Lowest level of a polyomino of 14 squares with repulsive and attractive walls

· A · · B ·
C D E F G ·
H I J K L M
N · · · · ·

In the union of these 14 unit squares, a particle has the energy ∫|∇ψ|² + ∮αψ², so that ∂ψ/∂n + αψ = 0 on the boundary. Here α = −1 along the top of C and the top of A; and α = 2 on every other wall. Bound the lowest eigenvalue λ, in the continuum, and decide its sign. Then bound the probabilities of some well-occupied squares.

Bounds, including those on probabilities, are rounded outwards (lower ones down, upper ones up). Gaps and the probabilities' ranges come from the printed numbers.

A constant ψ gives λ ≤ (2×20 − 1×2)/14 = 19/7. Along a straight run of squares, the energy per unit probability is at least the lowest level of an interval with the same length and end coefficients.

direction | runs | length | α at the ends | level ≥
along x | A, B, N | 1 | 2, 2 | 2.960
along x | CDEFG | 5 | 2, 2 | 0.276
along x | HIJKLM | 6 | 2, 2 | 0.202
along y | ADI, CHN | 3 | −1, 2 | −0.997
along y | BGL | 3 | 2, 2 | 0.631
along y | EJ, FK | 2 | 2, 2 | 1.159
along y | M | 1 | 2, 2 | 2.960

No square's two runs are cheaper than H's, so slicing gives λ ≥ −0.795.

From above, try a piecewise bilinear ψ with these corner values:

 ·  8 10  ·  0  1  ·
16 18 11  7  4  2  ·
 7 19 19 15  9  3  0
 4  7  9  7  4  2  0
 1  0  ·  ·  ·  ·  ·

Summed over A to N, ∫|∇ψ|² = (300 + 48 + 490 + 244 + 480 + 384 + 166 + 756 + 736 + 544 + 384 + 166 + 40 + 172)/6 = 2455/3 and ∫ψ² = (5100 + 132 + 8320 + 10210 + 6324 + 2946 + 808 + 3438 + 6928 + 5896 + 2946 + 808 + 76 + 406)/36 = 27169/18. The integral of ψ² is 1112/3 where α = −1 and 2347/3 where α = 2. So λ ≤ 36222/27169 ≤ 1.334.

Hersch's method gives each shared edge its own number p, and adds p∫ψ² over that edge to the energy on one side and −p∫ψ² on the other, which changes nothing in total. Each square then separates into intervals with these Robin coefficients at their ends (α at walls), and λ is at least the lowest square's level. The table gives each interval's two coefficients and its ground state, with rounded constants and coordinates measured within the square, and adds up the exact levels, each rounded down.

square | x ends: ground state | y ends: ground state | level ≥
A | (2, 2): cos(1.72x − 0.86) | (−0.8, −1): cosh(1.46y − 0.62) | 2.960 − 2.125 = 0.835
B | (2, 2): cos(1.72x − 0.86) | (−1.4, 2): sinh(1.37(1−y) + 0.83) | 2.960 − 1.867 = 1.093
C | (2, 0.6): cos(1.38x − 0.97) | (0.7, −1): cosh(1.05y + 0.80) | 1.899 − 1.103 = 0.796
D | (−0.6, 0.7): sinh(0.557(1−x) + 1.1) | (0.5, 0.8): cos(1.08y − 0.44) | −0.310 + 1.155 = 0.845
E | (−0.7, 0.6): cosh(0.733(1−x) + 1.2) | (0.2, 2): sin(1.20(1−y) + 0.54) | −0.538 + 1.432 = 0.894
F | (−0.6, 0.7): sinh(0.557(1−x) + 1.1) | (0, 2): cos(1.08y) | −0.310 + 1.159 = 0.849
G | (−0.7, 2): sinh(0.264(1−x) + 0.13) | (0, 1.4): cos(0.967y) | −0.070 + 0.934 = 0.864
H | (2, −0.1): sin(1.01x + 0.47) | (1.4, −0.7): sinh(0.477y + 0.36) | 1.011 − 0.228 = 0.783
I | (0.1, 0.4): cos(0.679x − 0.15) | (2, −0.5): sin(0.575y + 0.28) | 0.460 + 0.330 = 0.790
J | (−0.4, 0.6): sinh(0.194(1−x) + 0.33) | (2, −0.2): sin(0.925y + 0.43) | −0.038 + 0.855 = 0.817
K | (−0.6, 0.7): sinh(0.557(1−x) + 1.1) | (2, 0): cos(1.08(1−y)) | −0.310 + 1.159 = 0.849
L | (−0.7, 1.4): sinh(0.477(1−x) + 0.36) | (2, 0): cos(1.08(1−y)) | −0.228 + 1.159 = 0.931
M | (−1.4, 2): sinh(1.37(1−x) + 0.83) | (2, 2): cos(1.72y − 0.86) | −1.867 + 2.960 = 1.093
N | (2, 2): cos(1.72x − 0.86) | (2, −1.4): sinh(1.37y + 0.83) | 2.960 − 1.867 = 1.093

Hence λ ≥ 0.783, set by H. Subdividing tightens this. Each row below uses the optimal p on its grid for the lower bound, and Rayleigh–Ritz with piecewise biquadratic functions for the upper one. The best trial state's kinetic energy is 0.910. Graded parts grow as 1:3:5:… from both ends.

parts per side | numbers p | functions | lower | upper | gap/kinetic energy | time
1 | 17 | 79 | 0.821 | 0.966 | 16% | 6 ms
2 equal | 90 | 269 | 0.873 | 0.945 | 7.9% | 10 ms
4 graded | 404 | 985 | 0.913 | 0.934 | 2.3% | 30 ms
8 graded | 1704 | 3761 | 0.9257 | 0.9310 | 0.58% | 0.1 s
16 graded | 6992 | 14689 | 0.9292 | 0.9306 | 0.15% | 0.5 s

The attraction is too weak to pull λ below zero, which the printed certificate is the first to prove.

Add a potential ±v where the ground state has probability P. As a trial state it gives λ(±v) ≤ λ ± vP, so with λ ≤ 0.9306, Hersch's lower bounds on λ(+v) and λ(−v) confine P.

place | v | λ(+v) ≥ | λ(−v) ≥ | proved range of P | best trial state
C | 0.2 | 0.9842 | 0.8649 | 26.8% to 32.9% | 29.6%
D | 0.5 | 1.0254 | 0.8213 | 18.9% to 21.9% | 20.4%
A | 0.2 | 0.9561 | 0.8940 | 12.7% to 18.3% | 15.4%
I | 0.5 | 0.9730 | 0.8759 | 8.4% to 11.0% | 9.7%